A Landau-level droplet of ten bosons at L = 40 with V₀, V₂ and V₄ repulsion: bounds from smaller clusters

Ten bosons in the plane are restricted to one Landau level, with orbitals of angular momentum 0, 1, 2, … and total angular momentum L = 40, which leaves 16,928 states. A pair of relative angular momentum m (even) has the energy V_m = 1 at m = 0, 0.5 at m = 2, 0.25 at m = 4 and 0 beyond. Bound the least interaction energy E.

Bounds are rounded outwards (lower ones down, upper ones up), the certificate's constant down, and the first term of each S(x) up. Gaps come from the printed numbers.

The energy is Σ V_m n_m, where n_m ≥ 0 is the mean number of pairs with that m, so conditions on the n_m bound it from below. The m of the 45 pairs sum to 10/2 times the part of L that isn't in the centre of mass, so Σ m n_m ≤ 10·40/2 = 200, a mean m ≤ 40/9. The optimum, on the convex hull of V_m, is n₂ = 17.5 and n₆ = 27.5, with V₂ = 0.5 and V₆ = 0, so E ≥ 17.5·0.5 + 27.5·0 → 8.75.

The guiding-centre structure factor at wave number √x is a mean square. Averaged over directions, that says S(x) = 5 exp(x/2) + Σ n_m L_m(x) ≥ 0, with Laguerre's L_m. With the first term rounded up, that optimum has S(0.7) ≈ 7.1 + 17.5·(−0.155) + 27.5·(−0.527) ≈ −10.1. Imposing it at 19 points up to x = 5 gives 11.92, at n₀ ≈ 9.48, n₂ ≈ 4.88, n₆ ≈ 29.02 and n₁₀ ≈ 1.61 (rounded afterwards). The rounded certificate is V_m ≥ 0.5847 − 0.0535 m + 0.385 L_m(0.6) + 0.0297 L_m(4) for m = 0, 2, …, 40, so E ≥ 45·0.5847 − 0.0535·200 − 0.385·6.75 − 0.0297·36.95 ≥ 11.91. The unrounded certificate, which isn't printed, proves the stronger 11.92.

Clusters give another bound. Let e_k(M) be the least energy of k particles with angular momentum M. Any k of the ten have the same energy per pair as the whole, and a mean internal M ≤ 40(k − 1)/9, so the lower convex hull of e_k over all M ≤ 40 bounds that energy. Only M near the mean are listed, but the hull also takes in the others, bounded by diagonalization or by the hull for k − 1.
k = 3, mean M ≤ 80/9: for M = 4 to 13, e₃ ≥ 1.7812, 1.5468, 1.125, 1.1249, 0.8437, 0.5856, 0.5856, 0.5833, 0.2267, 0.2267. The hull rests on M = 6 and 9, so E ≥ (45/3)·[(1/27)·1.125 + (26/27)·0.5856] ≥ 9.08.
k = 4, mean M ≤ 40/3: for M = 9 to 18, e₄ ≥ 2.4776, 2.3307, 2.0061, 1.669, 1.669, 1.4866, 1.2941, 1.0911, 1.0911, 0.9792. The hull rests on M = 12 and 16, so E ≥ (45/6)·[(2/3)·1.669 + (1/3)·1.0911] ≥ 11.07.
k = 5, mean M ≤ 160/9: for M = 13 to 22, e₅ ≥ 3.9906, 3.6121, 3.2369, 3.2259, 3.0476, 2.6609, 2.6041, 2.301, 2.2453, 2.1522. The hull rests on M = 15 and 18, so E ≥ (45/10)·[(2/27)·3.2369 + (25/27)·2.6609] ≥ 12.16.

From above, the best single configuration, in the orbitals 1⁴ 6⁶ (exponents are occupations), has n₀, n₂, …, n₁₄ ≈ 9.01, 14.97, 3.41, 10.84, 1.54, 1.85, 3.38, 0 and, from all its unrounded n_m, E ≤ 17.35. Diagonalization gives 8.17, 8.86, 6.43, 11.15, 8.07, 1.54, 0.60, 0.14 and E ≤ 14.22.
bound | largest matrix | E ≥ | gap/14.22 | time
pairs | 1 | 8.75 | 38% | –
pairs and S(x) | 1 | 11.92 | 16% | 70 ms
k = 3 | 21 | 9.08 | 36% | 10 ms
k = 4 | 150 | 11.07 | 22% | 40 ms
k = 5 | 674 | 12.16 | 14% | 0.4 s

For L = 37 to 42, the best of these methods, rerun at each L, put E in [13.31, 15.35], [12.93, 14.84], [12.55, 14.68], [12.16, 14.22], [11.79, 14.05], [11.43, 13.74].